Which occupied and virtual blocks of T1 and T2 matter: the π electrons of the pentadienyl cation with its C3–C4 bond stretched to 1.80 Å

The pentadienyl cation (C₅H₇⁺, SMILES C=C[CH+]C=C, with its heavy atoms numbered from the left), with its C3–C4 bond stretched from 1.40 to 1.80 Å. Bond lengths in Å: C1–C2, C4–C5 1.36; C2–C3 1.40. We keep 4 electrons in 5 localized RHF/6-31G orbitals, and freeze the other 32. Filled in the mean field: 1 = π(C1–C2–C3), 2 = π(C4–C5). Empty: 3 = π*(C2–C3), 4 = π*(C1–C2), 5 = π*(C4–C5).

H = Σ h_pq E_pq + ½ Σ (pq|rs)(E_pq E_rs − δ_qr E_ps), where E_pq = a_p†a_q + b_p†b_q, and a and b annihilate up and down electrons. Our bounds are for this finite model, defined by these rounded integrals, with h_pq = h_qp, (pq|rs) = (qp|rs) = (rs|pq) and all others zero. Repulsion integrals under 6 were replaced by their mean field. All energies are in millihartree.
h11 = −1370, h22 = −1322, h33 = −1139, h44 = −1001, h55 = −1017, h12 = −29, h13 = 17, h14 = 83, h23 = 10, h24 = −3, h25 = −70, h34 = −57, h35 = 21, h45 = −1
(11|11) = 413, (11|22) = 165, (11|33) = 356, (11|44) = 408, (11|55) = 152, (22|22) = 429, (22|33) = 241, (22|44) = 137, (22|55) = 446, (33|33) = 520, (33|44) = 280, (33|55) = 220, (44|44) = 513, (44|55) = 128, (55|55) = 501
(13|13) = 79, (14|14) = 108, (23|23) = 23, (25|25) = 133, (34|34) = 23, (35|35) = 8
(11|13) = 46, (11|14) = −37, (11|15) = −14, (11|23) = −34, (11|24) = −13, (11|25) = 25, (11|34) = −31, (11|45) = 7, (22|13) = −34, (22|14) = −23, (22|15) = 11, (22|23) = 45, (22|24) = 21, (22|25) = 21, (22|35) = 16, (33|12) = 25, (33|13) = −76, (33|14) = −67, (33|15) = −6, (33|23) = −54, (33|25) = 41, (33|34) = −9, (33|45) = 7, (44|12) = −9, (44|13) = 76, (44|14) = 54, (44|15) = −15, (44|23) = −25, (44|24) = −23, (44|25) = 18, (44|34) = −9, (55|13) = −30, (55|14) = −21, (55|15) = 14, (55|23) = 52, (55|24) = 23, (55|25) = −23, (55|35) = 10
(12|13) = −13, (12|14) = −8, (12|23) = −6, (12|25) = 7, (13|15) = −6, (13|23) = 12, (13|25) = −6, (13|34) = −24, (14|24) = −9, (14|25) = −6, (14|34) = 40, (14|45) = −6, (15|25) = −6, (23|24) = 6, (25|35) = 28, (25|45) = 11

We want the energy E of the lowest singlet to within 0.07, using only some blocks of the three-index conditions. A block takes each factor from one class of the mean field's orbitals: occupied (o), {1,2}; virtual (v), {3,4,5}. The variational 2-RDM (two-electron reduced density matrix) lower bound, or bootstrap, is a semidefinite program. Its unknowns are the one- and two-body moments (expectation values), and it minimizes ⟨H⟩ under conditions that the true state meets. The moments that it finds, the minimizer, need not be those of any state. They can be taken real, and averaged over spin rotations. We start with the sum rules ⟨N⟩ = 4, ⟨E_pq N⟩ = 4⟨E_pq⟩ and ⟨S²⟩ = 0, and with ⟨O†O⟩ ≥ 0 for every O that removes two electrons (the P condition), adds two (Q) or moves one (G). At each step we try further conditions, shortlist them, and from that list keep the cheapest that meets the target, or else the cheapest that gains at least half as much as the best. A new block can be a matrix of its own, or share one with other blocks, which adds the entries between them. If it joins the last matrix that we kept, we count only the rise in cost.

For orbital 1, say, α1 = a1†a1, β1 = b1†b1, α1′ = 1 − α1, n1 = E11, m1 = 2 − n1, and d1 projects on double occupation. A configuration lists the number of electrons in each orbital. The upper bound comes from a trial state, here the lowest singlet eigenvector, at −3936.374. Its main configurations, with their weights rounded down, are 22000 91.7%, 20002 4.0%, 02020 2.1%, 02200 0.95%, 02110 0.25%, 12010 0.13%. Numbers are computed in floating point unless they are called proved. Proved bounds are rounded outwards. Unproved energies and gains can be off by 1 in their last digit, as we round them so that they add up. Working uses the printed numbers, an expectation value given without working uses the unrounded moments, and a 0 may be a small number rounded.

Step 1. P, Q and G give −3938.458, which leaves a gap of 2.084. We show a few of the moments, rounded, in units of 10⁻⁴. We mostly pick ones that differ a lot from the trial state's, or that a test below depends on.
moment | meaning | trial state | minimizer
m1m2 | holes in π(C1–C2–C3) times holes in π(C4–C5) | 80 | 563
m1n5 | holes in π(C1–C2–C3) times electrons in π*(C4–C5) | 78 | 435
m2n3 | holes in π(C4–C5) times electrons in π*(C2–C3) | 67 | 441
n3n5 | electrons in π*(C2–C3) times electrons in π*(C4–C5) | 31 | 305
E32 | an electron from π(C4–C5) to π*(C2–C3) | 294 | 41
E31² | a pair from π(C1–C2–C3) to π*(C2–C3) | −1956 | −2131
E32m2 | an electron from π(C4–C5) to π*(C2–C3), times holes in π(C4–C5) | −17 | 51
Against the trial state, the minimizer changes the terms of H that move no electrons by +4.29. Among the others, it saves most on moving an electron from π(C4–C5) to π*(C2–C3) (−1.80), then a pair from π(C1–C2–C3) to π*(C2–C3) (−1.38), then a pair from π(C4–C5) to π*(C2–C3) (−0.86).
With K = n3 + n4 + n5 electrons excited, ⟨K(K − 1)⟩/⟨K⟩ would be 1 for double excitations alone. It is 1.05 in the trial state and 1.58 in the minimizer, whose excitations come in larger bunches.

To find the numbered tests, we scan thousands of simple three-index inequalities at the minimizer, and pick a few that it breaks, favouring short ones with a large estimated gain.

Erdahl's T2 condition is ⟨O†O + OO†⟩ ≥ 0 for any sum O of products of a creator followed by two annihilators. The three-body terms cancel.
(1) This tests the amplitude for moving an electron from π(C4–C5) to π*(C2–C3) with the T2 operators u = b2†a2a5, v = b3†a2a5 and w = b2†a3a5, writing (u,v) for ⟨u†v + vu†⟩.
(u,u) = ⟨α2β2′α5 + α2′β2α5′⟩ = ⟨α2′ − α2′β2′ − α2′α5 + β2′α5⟩ = 478 − 450 − 434 + 426 = 20
(v,v) = ⟨α2β3′α5 + α2′β3α5′⟩ = ⟨α5 + α2′β3 − α2′α5 − β3α5⟩ = 436 + 108 − 434 − 77 = 33
(w,w) = ⟨β2′α3α5 + β2α3′α5′⟩ = ⟨1 − β2′ − α3 − α5 + β2′α3 + β2′α5 + α3α5⟩ = 10000 − 478 − 173 − 436 + 108 + 426 + 75 = 9522
(u,v) = ⟨b3†b2α2′ − b3†b2α5⟩ = 26 − (−17) = 43
(u,w) = ⟨−a3†a2 + a3†a2β2′ + a3†a2α5⟩ = −20 + 26 + (−7) = −1
(v,w) = ⟨−a3†b3†b2a2⟩ = 370
For O = 20u − 19v + w, (O,O) = 400(20) + 361(33) + 9522 − 760(43) + 40(−1) − 38(370) = −17345, which is impossible. The trial state gives 5941.

T1 is like T2, but for products of three annihilators.
(2) This tests the amplitude for moving an electron from π(C4–C5) to π*(C2–C3) with the T1 operators u = a2b2a5, v = a2b3a5 and w = b2a3a5.
(u,u) = ⟨α2β2α5 + α2′β2′α5′⟩ = ⟨α5 + α2′β2′ − α2′α5 − β2′α5⟩ = 436 + 450 − 434 − 426 = 26
(v,v) = ⟨α2β3α5 + α2′β3′α5′⟩ = ⟨α2′ − α2′β3 − α2′α5 + β3α5⟩ = 478 − 108 − 434 + 77 = 13
(w,w) = ⟨β2α3α5 + β2′α3′α5′⟩ = ⟨β2′ − β2′α3 − β2′α5 + α3α5⟩ = 478 − 108 − 426 + 75 = 19
(u,v) = ⟨−b3†b2α2′ + b3†b2α5⟩ = −26 + (−17) = −43
(u,w) = ⟨a3†a2β2′ − a3†a2α5⟩ = 26 − (−7) = 33
(v,w) = ⟨−a2†b3†b2a3⟩ = −5
For O = 2u + 2v − w, (O,O) = 4(26) + 4(13) + 19 + 8(−43) − 4(33) − 4(−5) = −281, which is impossible. The trial state gives 154.

A condition's cost is its number of Lagrange multipliers: one for an equation or inequality, and r(r + 1)/2 for each spin block with r rows, which makes 1000 for P, Q and G. Its least eigenvalue is that of its matrix at the current minimizer, in the moments' units, with a row for each distinct product of operators. Its gain is the rise in the bound when we add it and solve again.
condition | cost | least eigenvalue | gain
T1 on ooo | 3 | 9363 | 0.000
T1 on oov | 84 | 7.3 | 0.000
T1 on ovv | 192 | −17 | 0.086
T1 on vvv | 37 | 9244 | 0.000
T2 on o†oo | 39 | 5.0 | 0.000
T2 on o†ov | 378 | −11 | 0.047
T2 on o†vv | 192 | 9255 | 0.000
T2 on v†oo | 84 | 9284 | 0.000
T2 on v†ov | 837 | −25 | 0.194
T2 on v†vv | 423 | −20 | 0.044
We keep T2 on v†ov, and the gap falls to 1.890.

Step 2.
moment | meaning | trial state | minimizer
m1m2 | holes in π(C1–C2–C3) times holes in π(C4–C5) | 80 | 581
m1n5 | holes in π(C1–C2–C3) times electrons in π*(C4–C5) | 78 | 479
m2n3 | holes in π(C4–C5) times electrons in π*(C2–C3) | 67 | 380
E32 | an electron from π(C4–C5) to π*(C2–C3) | 294 | 53
E32m2 | an electron from π(C4–C5) to π*(C2–C3), times holes in π(C4–C5) | −17 | 52
⟨K(K − 1)⟩/⟨K⟩ is 1.59, against 1.05 in the trial state.

(3) This tests the amplitude for moving an electron from π(C4–C5) to π*(C2–C3) with the T2 operators u = b2†a2a5, v = b3†a2a5 and w = b3†a2a3.
(u,u) = ⟨α2β2′α5 + α2′β2α5′⟩ = ⟨α2′ − α2′β2′ − α2′α5 + β2′α5⟩ = 477 − 449 − 435 + 428 = 21
(v,v) = ⟨α2β3′α5 + α2′β3α5′⟩ = ⟨α5 + α2′β3 − α2′α5 − β3α5⟩ = 438 + 92 − 435 − 65 = 30
(w,w) = ⟨α2α3β3′ + α2′α3′β3⟩ = ⟨α3 − α2′α3 + α2′β3 − α3β3⟩ = 172 − 98 + 92 − 143 = 23
(u,v) = ⟨b3†b2α2′ − b3†b2α5⟩ = 26 − (−15) = 41
(u,w) = ⟨−a5†b3†b2a3⟩ = −11
(v,w) = ⟨a5†a3 − a5†a3α2′ − a5†a3β3⟩ = −55 − (−43) − (−22) = 10
For O = 2u − 2v + w, (O,O) = 4(21) + 4(30) + 23 − 8(41) + 4(−11) − 4(10) = −185, which is impossible. The trial state gives 104.

(4) This tests the amplitude for moving an electron from π(C4–C5) to π*(C2–C3) with the T1 operators u = b2a3a5, v = a2b2a5 and w = a2b2a3.
(u,u) = ⟨β2α3α5 + β2′α3′α5′⟩ = ⟨β2′ − β2′α3 − β2′α5 + α3α5⟩ = 477 − 92 − 428 + 63 = 20
(v,v) = ⟨α2β2α5 + α2′β2′α5′⟩ = ⟨α5 + α2′β2′ − α2′α5 − β2′α5⟩ = 438 + 449 − 435 − 428 = 24
(w,w) = ⟨α2β2α3 + α2′β2′α3′⟩ = ⟨α3 + α2′β2′ − α2′α3 − β2′α3⟩ = 172 + 449 − 98 − 92 = 431
(u,v) = ⟨a3†a2β2′ − a3†a2α5⟩ = 26 − (−7) = 33
(u,w) = ⟨−a5†a2β2′ + a5†a2α3⟩ = −50 + (−18) = −68
(v,w) = ⟨a5†a3 − a5†a3α2′ − a5†a3β2′⟩ = −55 − (−43) − (−43) = 31
For O = 5u − 4v + w, (O,O) = 25(20) + 16(24) + 431 − 40(33) + 10(−68) − 8(31) = −933, which is impossible. The trial state gives 537.

From here on we list a block on its own only if its least eigenvalue is negative, and among the six lowest for single blocks. We try only a few shared matrices: up to five that add a block to the last matrix that we kept and, from step 3, up to two that pair new blocks of the other type, T1 or T2. Where there are more to choose from, we compare their least eigenvalues, and favour low ones. We solve with 14 conditions, and list 8.
condition | cost | least eigenvalue | gain
T1 on ovv | 192 | −4.3 | 0.009
T2 on o†ov | 378 | −0.54 | 0.000
T2 on v†vv | 423 | −1.6 | 0.001
T2 on v†ov and o†oo in one matrix | 363 | 0 | 0.000
T2 on v†ov and o†ov in one matrix | 1458 | −43 | 0.823
T2 on v†ov and o†vv in one matrix | 948 | −39 | 0.344
T2 on v†ov and v†oo in one matrix | 570 | −3.2 | 0.055
T2 on v†ov and v†vv in one matrix | 1557 | −22 | 0.258
The last addition has cut the gain of T1 on ovv from 0.086 to 0.009. We keep T2 on v†ov and o†ov in one matrix, and the gap falls to 1.067.

Step 3.
moment | meaning | trial state | minimizer
m1m2 | holes in π(C1–C2–C3) times holes in π(C4–C5) | 80 | 344
m1n5 | holes in π(C1–C2–C3) times electrons in π*(C4–C5) | 78 | 269
m2n3 | holes in π(C4–C5) times electrons in π*(C2–C3) | 67 | 213
m2n5 | holes in π(C4–C5) times electrons in π*(C4–C5) | 1697 | 1730
E32 | an electron from π(C4–C5) to π*(C2–C3) | 294 | 216
⟨K(K − 1)⟩/⟨K⟩ is 1.31, against 1.05 in the trial state.

(5) This tests the amplitude for moving an electron from π(C4–C5) to π*(C2–C3) with the T1 operators u = a2b2a5, v = a2b3a5 and w = a3b3a5.
(u,u) = ⟨α2β2α5 + α2′β2′α5′⟩ = ⟨α5 + α2′β2′ − α2′α5 − β2′α5⟩ = 441 + 434 − 436 − 429 = 10
(v,v) = ⟨α2β3α5 + α2′β3′α5′⟩ = ⟨α2′ − α2′β3 − α2′α5 + β3α5⟩ = 474 − 50 − 436 + 31 = 19
(w,w) = ⟨α3β3α5 + α3′β3′α5′⟩ = ⟨1 − α3 − β3 − α5 + α3β3 + α3α5 + β3α5⟩ = 10000 − 154 − 154 − 441 + 126 + 27 + 31 = 9435
(u,v) = ⟨−b3†b2α2′ + b3†b2α5⟩ = −4 + (−11) = −15
(u,w) = ⟨a3†b3†b2a2⟩ = −277
(v,w) = ⟨−a3†a2 + a3†a2β3 + a3†a2α5⟩ = −108 + 4 + (−8) = −112
For O = 20u + 14v + w, (O,O) = 400(10) + 196(19) + 9435 + 560(−15) + 40(−277) + 28(−112) = −5457, which is impossible. The trial state gives 5503.

We solve with 14 conditions, and list 6.
condition | cost | least eigenvalue | gain
T2 on v†ov, o†ov and o†oo in one matrix | 579 | −6.2 | 0.070
T2 on v†ov, o†ov and o†vv in one matrix | 1452 | −23 | 0.437
T2 on v†ov, o†ov and v†oo in one matrix | 894 | −11 | 0.220
T2 on v†ov, o†ov and v†vv in one matrix | 2313 | −17 | 0.433
T1 on oov and vvv in one matrix | 220 | −21 | 0.523
T1 on oov and ovv in one matrix | 510 | −16 | 0.291
We keep T1 on oov and vvv in one matrix, and the gap falls to 0.544.

Step 4.
moment | meaning | trial state | minimizer
m1m2 | holes in π(C1–C2–C3) times holes in π(C4–C5) | 80 | 225
m1n5 | holes in π(C1–C2–C3) times electrons in π*(C4–C5) | 78 | 204
m2n4 | holes in π(C4–C5) times electrons in π*(C1–C2) | 57 | 154
E31 | an electron from π(C1–C2–C3) to π*(C2–C3) | −369 | −365
E32 | an electron from π(C4–C5) to π*(C2–C3) | 294 | 300
Against the trial state, the minimizer changes the terms of H that move no electrons by +1.89. Among the others, it saves most on moving an electron from π(C4–C5) to π*(C2–C3) (−0.43), then an electron from π(C1–C2–C3) to π*(C2–C3) (−0.30), then an electron from π*(C2–C3) to π*(C1–C2) (−0.25).

We solve with 10 conditions, and list 4.
condition | cost | least eigenvalue | gain
T1 on oov, vvv and ooo in one matrix | 43 | −3.2 | 0.046
T1 on oov, vvv and ovv in one matrix | 576 | −12 | 0.371
T2 on o†vv and v†vv in one matrix | 1155 | −1.0 | 0.001
T2 on o†oo and v†oo in one matrix | 225 | 2.2 | 0.000
We keep T1 on oov, vvv and ovv in one matrix, and the gap falls to 0.173.

Step 5. The unit is now 10⁻⁶.
moment | meaning | trial state | minimizer
d4 | π*(C1–C2) doubly occupied | 23119 | 23309
m1m2 | holes in π(C1–C2–C3) times holes in π(C4–C5) | 7988 | 10513
m1n5 | holes in π(C1–C2–C3) times electrons in π*(C4–C5) | 7806 | 10024
E43 | an electron from π*(C2–C3) to π*(C1–C2) | 18307 | 18585
E41² | a pair from π(C1–C2–C3) to π*(C1–C2) | −294530 | −295284

(6) This tests the amplitude for moving an electron from π(C1–C2–C3) to π*(C1–C2) with the T2 operators u = b4†a3a4, v = b3†a3a4 and w = b4†a1a3.
(u,u) = ⟨α3α4β4′ + α3′α4′β4⟩ = ⟨β4 + α3α4 − α3β4 − α4β4⟩ = 993
(v,v) = ⟨α3β3′α4 + α3′β3α4′⟩ = ⟨β3 − α3β3 + α3α4 − β3α4⟩ = 1121
(w,w) = ⟨α1α3β4′ + α1′α3′β4⟩ = ⟨α3 − α1′α3 + α1′β4 − α3β4⟩ = 24148
(u,v) = ⟨b4†b3 − b4†b3α3 − b4†b3α4⟩ = −22
(u,w) = ⟨−a4†a1α3 + a4†a1β4⟩ = −4149
(v,w) = ⟨a4†b4†b3a1⟩ = 3028
For O = 8u − 5v + 2w, (O,O) = 64(993) + 25(1121) + 4(24148) − 80(−22) + 32(−4149) − 20(3028) = −3399, which is impossible. The trial state gives 5373.

We solve with 8 conditions, and list 3.
condition | cost | least eigenvalue | gain
T1 on oov, vvv, ovv and ooo in one matrix | 79 | −204 | 0.027
T2 on o†vv and v†vv in one matrix | 1155 | −87 | 0.006
T2 on o†oo and v†oo in one matrix | 225 | 117 | 0.000
The last addition has raised the gain of T2 on o†vv and v†vv in one matrix from 0.001 to 0.006. We keep T1 on oov, vvv, ovv and ooo in one matrix, and the gap falls to 0.146.

In one more step we solve with 6 conditions, but the one that we would keep narrows the gap by only 4%. We stop without it.

T2′ extends T2 by letting each of its two squares add its own single annihilators, on any of the same orbitals, to O.
These five additions cost 3170, and fall short of the target. Leaving out each matrix in turn would lose 0.040 and 0.921. For comparison, P, Q and G would leave 0.186 with all of T1 at a cost of 875, or 0.011 with all of T2′ at a cost of 10455.

For the conditions that we kept, the Lagrange multipliers write H as a constant plus terms with nonnegative expectation values (a sum-of-squares certificate, too long to print). Rounding them and the trial state, checking in exact arithmetic and rounding the result outwards proves −3936.521 ≤ E ≤ −3936.374.
Evaluating the certificate in the trial state shows where the remaining gap is, rounded so as to add up: 0.017 in P, 0.068 in G, 0.019 in T2 on v†ov and o†ov in one matrix and 0.042 in T1 on oov, vvv, ovv and ooo in one matrix. The other condition has under 0.001.